Seven quantum particles joined as a network of 12 bonds: bounds from springs

Seven distinguishable particles of mass 1 move in the one-dimensional continuum at zero total momentum. They are bonded along 14, 16, 23, 25, 27, 35, 37, 46, 47, 56, 57, 67, and H = Σpᵢ²/2mᵢ + Σ_bonds v(r), with ħ = 1. Bound the ground-state energy E for v = ln r and v = r⁶.

Bounds are rounded outwards (lower ones down, upper ones up), and the constants in their formulas in the safe direction; error margins can move even an exact value by one in its last digit. Percentages come from the printed numbers.

If the kinetic energy is at least Σap², with each p conjugate to its bond, then E is at least the sum of the lowest levels e(a) of ap² + v. The naive split divides each particle's 1/2m equally among its bonds. Any springs kr²/2 on the bonds give a split that wastes nothing: if their ground state has ⟨r²⟩ = (1/2)D on a bond, then a = kD²/2 and p = Σₗ⟨rₗ·r⟩pₗ/⟨r²⟩ (optimized Hall–Post). In the tables D, a and e are rounded down in turn, and sums count each bond of a row. For k = 1 the normal modes' z = ω² solve (z − 4)²(z⁴ − 16z³ + 88z² − 188z + 119) = 0, and are 1.08, 3.26, 4, 4, 5.51, 6.15, so Σω = ΣD ≈ 11.67.
bonds | naive a | D | a
14 | 1/4 + 1/6 = 5/12 | 1.09766 | 0.60242
16 | 1/4 + 1/8 = 3/8 | 1.07304 | 0.57570
23 | 1/6 + 1/6 = 1/3 | 0.99999 | 0.49999
25, 35 | 1/6 + 1/8 = 7/24 | 0.96074 | 0.46151
27, 37 | 1/6 + 1/10 = 4/15 | 0.94184 | 0.44353
46 | 1/6 + 1/8 = 7/24 | 0.96074 | 0.46151
47 | 1/6 + 1/10 = 4/15 | 0.99322 | 0.49324
56 | 1/8 + 1/8 = 1/4 | 0.97287 | 0.47323
57 | 1/8 + 1/10 = 9/40 | 0.86628 | 0.37522
67 | 1/8 + 1/10 = 9/40 | 0.90214 | 0.40692

For v = ln r, scaling gives e(a) ≥ −0.529838 + (ln a)/2. The best springs obey k ∝ 1/D, solved by iteration (0.06 s) and rounded.
bond | naive e | e at k = 1 | tuned k | D | a | e
14 | −0.9676 | −0.78324 | 0.7 | 1.28479 | 0.57773 | −0.80417
16 | −1.0203 | −0.80593 | 0.72 | 1.24516 | 0.55815 | −0.82141
23 | −1.0792 | −0.87643 | 0.83 | 1.07832 | 0.48255 | −0.89418
25 (×2) | −1.1460 | −0.91647 | 0.88 | 1.02048 | 0.45820 | −0.92007
27 (×2) | −1.1908 | −0.93634 | 0.9 | 0.99619 | 0.44657 | −0.93292
46 | −1.1460 | −0.91647 | 0.85 | 1.05903 | 0.47665 | −0.90033
47 | −1.1908 | −0.88322 | 0.83 | 1.08132 | 0.48523 | −0.89141
56 | −1.2230 | −0.90393 | 0.87 | 1.03316 | 0.46432 | −0.91343
57 | −1.2757 | −1.01996 | 1 | 0.89869 | 0.40382 | −0.98324
67 | −1.2757 | −0.97941 | 0.94 | 0.95389 | 0.42765 | −0.95457
Summing over bonds gives E ≥ −13.8519 (naive), −10.87421 (k = 1) and −10.86872 (tuned k). Parabolas α + 4.96 kr²/2 that touch v lie above it, so envelope theory gives Σα + (1/2)Σω ≤ −14.6644 + 5.3860 × √4.96, and E ≤ −2.6692. A Gaussian with variances sD has ⟨H⟩ ≤ 1.3465/s + 6 ln s − 7.3259, so E ≤ −10.2913 at s = 0.224. Write it as exp(−ρ²/4s). Any function of this hyperradius ρ sees at most −0.89767∇² + 12 ln ρ − 17.021 in 6 dimensions, the operator that reproduces those terms, so E ≤ −10.4456.
Thus −10.86872 ≤ E ≤ −10.4456. Relative to ⟨T⟩ = 6, the three splits fall short by 57%, 7.1% and 7.1%, and the envelope misses by 130%. Tuning the springs closes 1% of the gap left at k = 1.

For v = r⁶, scaling gives e(a) ≥ 1.1448 a^(3/4). The best springs obey k ∝ D², solved by iteration (0.06 s) and rounded.
bond | naive e | e at k = 1 | tuned k | D | a | e
14 | 0.5937 | 0.78280 | 1 | 1.11660 | 0.62339 | 0.80315
16 | 0.5485 | 0.75661 | 0.97 | 1.10154 | 0.58849 | 0.76919
23 | 0.5022 | 0.68069 | 0.91 | 1.06600 | 0.51704 | 0.69802
25 (×2) | 0.4543 | 0.64101 | 0.86 | 1.03983 | 0.46493 | 0.64457
27 (×2) | 0.4248 | 0.62218 | 0.84 | 1.02529 | 0.44151 | 0.62006
46 | 0.4543 | 0.64101 | 0.84 | 1.02419 | 0.44056 | 0.61906
47 | 0.4248 | 0.67378 | 0.9 | 1.06181 | 0.50734 | 0.68818
56 | 0.4047 | 0.65318 | 0.89 | 1.05236 | 0.49282 | 0.67335
57 | 0.3739 | 0.54883 | 0.74 | 0.96210 | 0.34248 | 0.51251
67 | 0.3739 | 0.58325 | 0.78 | 0.99003 | 0.38226 | 0.55654
Summing over bonds gives E ≥ 5.4342 (naive), 7.84653 (k = 1) and 7.84926 (tuned k). Parabolas α + 1.37 kr²/2 that touch v lie below it, so envelope theory gives Σα + (1/2)Σω ≥ −2.1270 + 5.4514 × √1.37, and E ≥ 4.2537. A Gaussian with variances sD has ⟨H⟩ ≤ 1.3629/s + 204.64 s³, so E ≤ 8.3718 at s = 0.217. Functions of its hyperradius see at most −0.90860∇² + 0.42634 ρ⁶ in 6 dimensions, so E ≤ 8.1382.
Thus 7.84926 ≤ E ≤ 8.1382. Relative to the best upper bound, the three splits fall short by 33%, 3.6% and 3.6%, and the envelope misses by 48%. Tuning the springs closes under 1% of the gap left at k = 1.